A moment bootstrap for the t–J model on the NbO net at n = 1/3

Spin-½ electrons move on an infinite three-dimensional lattice with sites A, B and C in each cell, and the operators c are projected so that no site is doubly occupied. Each cell's bonds, with the far end's cell offset in brackets, are B–A(1,0,0), C–A(1,0,0), A–B(0,1,0), C–B(0,1,0), A–C(0,0,1), B–C(0,0,1). Each site has four bonds.

  H = Σ_bonds [−t T_ij + J(S_i·S_j − (1/4) n_i n_j)],

with T_ij = Σ_σ (c†_iσ c_jσ + h.c.), n_i = n_i↑ + n_i↓ and S_i the spin at i. Here t = 1 and J = 0.3. There are n = 1/3 electrons per site, or 1 per cell, and e is the ground-state energy per site. Which families of operators raise the lower bound on e most?

Bounds on e are rounded outwards (lower ones down, upper ones up). Gaps and percentages come from the rounded bounds.

For any operators O_a, the matrix ⟨O_a† O_b⟩ is positive semidefinite. The expectation values (moments) of a ground state averaged over the symmetries of H obey this. So the least energy of all symmetric moments that do, and that have the given density, is a lower bound, which a sum of squares certifies. Sites are named by position, so B100 is site B of cell (1,0,0). The equation of motion
  [c↑(A100), H] = −[c↑(B000) + c↑(C000) + c↑(C101) + c↑(B110)] − 0.075 [n(B000) + n(C000) + n(C101) + n(B110)] c↑(A100) + 0.15([S(B000) + S(C000) + S(C101) + S(B110)]·σ c(A100))↑ + 0.5 n(A100) [c↑(B000) + c↑(C000) + c↑(C101) + c↑(B110)] − (S(A100)·σ [c(B000) + c(C000) + c(C101) + c(B110)])↑
suggests which O to try, with σ the Pauli matrices.

Positive density matrices on single bonds, kept throughout, give e ≥ −1.3334. At that optimum the amplitudes g = ⟨c†_i↑ c_j↑⟩ around a site have Σg² = 4 × 0.1667² ≈ 0.111, within Pauli's limit ⟨n↑⟩(1 − ⟨n↑⟩) = 0.167 × 0.833 ≈ 0.139. Operators are taken from windows: those of radius 0 to 2, counted in bonds, around the sites A000 B000 C000 C001 B010 B011 C011 A100 hold 8, 23 and 59 sites. Taking as O every c_i and c†_i in the largest window gives −0.9917. That optimum has Σg² = 4 × 0.116² ≈ 0.054. The site is empty, spin up or spin down with probabilities 0.667, 0.1665 and 0.1665, and Cauchy–Schwarz limits Σg² to 0.667 × 0.1665 ≈ 0.111. With windows of radius 0, 1 and 2 this bound is −1.1451, −1.0309 and −0.9917.

Upper bounds come from trial states. Uncorrelated sites, filled at random, have energy −1/60. A Fermi sea with one fixed spin direction on each site (a net spin of 0.17 per site) gives e ≤ −0.7725. Separate rods holding 13/18 of the bonds, in matrix-product states of bond dimension 50, give e ≤ −0.6609. A gap is the distance from a lower bound to −0.7725, relative to the energy −1/60 + 0.7725 ≈ 0.7558 gained over the uncorrelated sites.

Each round now tries every remaining family and keeps the best. One-site operators fill the window of radius 2, and the others that of radius 1, which has 24 bonds. Here a pair i, j is a bond; l is two bonds from i; ñ_i = n_i − 2/3. Adjoints and all spin components are included. The 5-site ρ is the density matrix of the sites A000 B000 C001 B011 A101. A ground state also has ⟨[H, O]⟩ = 0, which is tried for number-conserving O of low degree whose equation needs no new moments. Trials above a size limit were skipped. Each entry is the rise of the rounded lower bound, in percent of the distance 0.2192 from −0.9917 to the upper bound, and 0 stands for anything under 0.05.
family | new moments at first | round 1 | round 2 | round 3 | round 4
{n_i, S_i, c†_i c_j} | 258 | 4.4 | 3.2 | 0.1 | 0.2
c_i c_j | 48 | 0 | 0 | 0 | 0
ñ_i c_j | 163 | 15.8 | 4.1 | kept | kept
S_i c_j | 238 | 47.4 | kept | kept | kept
S_i S_j | 70 | 0 | 0 | 0 | 0
ñ_i ñ_j | 26 | 0 | 0 | 0 | 0
c_i c_l | 243 | 0 | 0 | 0.2 | 0
ñ_i c_l | 615 | 1.4 | 0 | not tried | not tried
S_i c_l | 1014 | 5.2 | not tried | not tried | not tried
S_i S_l | 345 | 0 | 0 | 0.1 | 0
5-site ρ | 111 | 25.5 | 3.9 | 0.5 | kept
⟨[H, O]⟩ = 0 | 0 | no equations | no equations | 0 | 0
Most of what 5-site ρ offered in round 1 is also supplied by S_i c_j. Most of what ñ_i c_j offered in round 1 is also supplied by S_i c_j.

In the ladder each row adds to those above it. The last columns are some uncertified means at one optimum. Sums and limits use their unrounded values.
added | moments | largest matrix | seconds for this solve alone | lower bound | gap | T_ij | S_i·S_j | n_i n_j | Σg² | its Cauchy–Schwarz limit
bonds only | 4 | 2 | <0.1 | −1.3334 | 74% | 0.667 | 0.000 | 0.000 | 0.111 | 0.111
c_i | 44 | 59 | <0.1 | −0.9917 | 29% | 0.466 | −0.075 | 0.100 | 0.054 | 0.111
S_i c_j | 282 | 107 | 0.8 | −0.8878 | 15% | 0.435 | −0.003 | 0.103 | 0.047 | 0.111
ñ_i c_j | 563 | 155 | 3 | −0.8789 | 14% | 0.435 | 0.002 | 0.068 | 0.047 | 0.111
5-site ρ | 656 | 155 | 4 | −0.8779 | 14% | 0.434 | 0.001 | 0.070 | 0.047 | 0.111
{n_i, S_i, c†_i c_j} | 902 | 155 | 5 | −0.8774 | 14% | 0.433 | −0.0003 | 0.069 | 0.047 | 0.111

From the bound −0.8774 after round 4, leaving out c_i costs 0.1373; S_i c_j costs 0.0273; 5-site ρ costs 0.0012; ñ_i c_j costs 0.0007; {n_i, S_i, c†_i c_j} costs 0.0005.

The gap 0.1049 of the best bound splits among the terms of H by the difference of their uncertified means:
term | coefficient per site | mean in the bound | in the best trial state | part of the gap
T_ij | −2 | 0.4335 | 0.3863 | 0.0944
S_i·S_j | 0.6 | −0.0003 | 0.0185 | 0.0113
n_i n_j | −0.15 | 0.0686 | 0.0738 | −0.0008

Result: −0.8774 ≤ e ≤ −0.7725, a gap of 14%.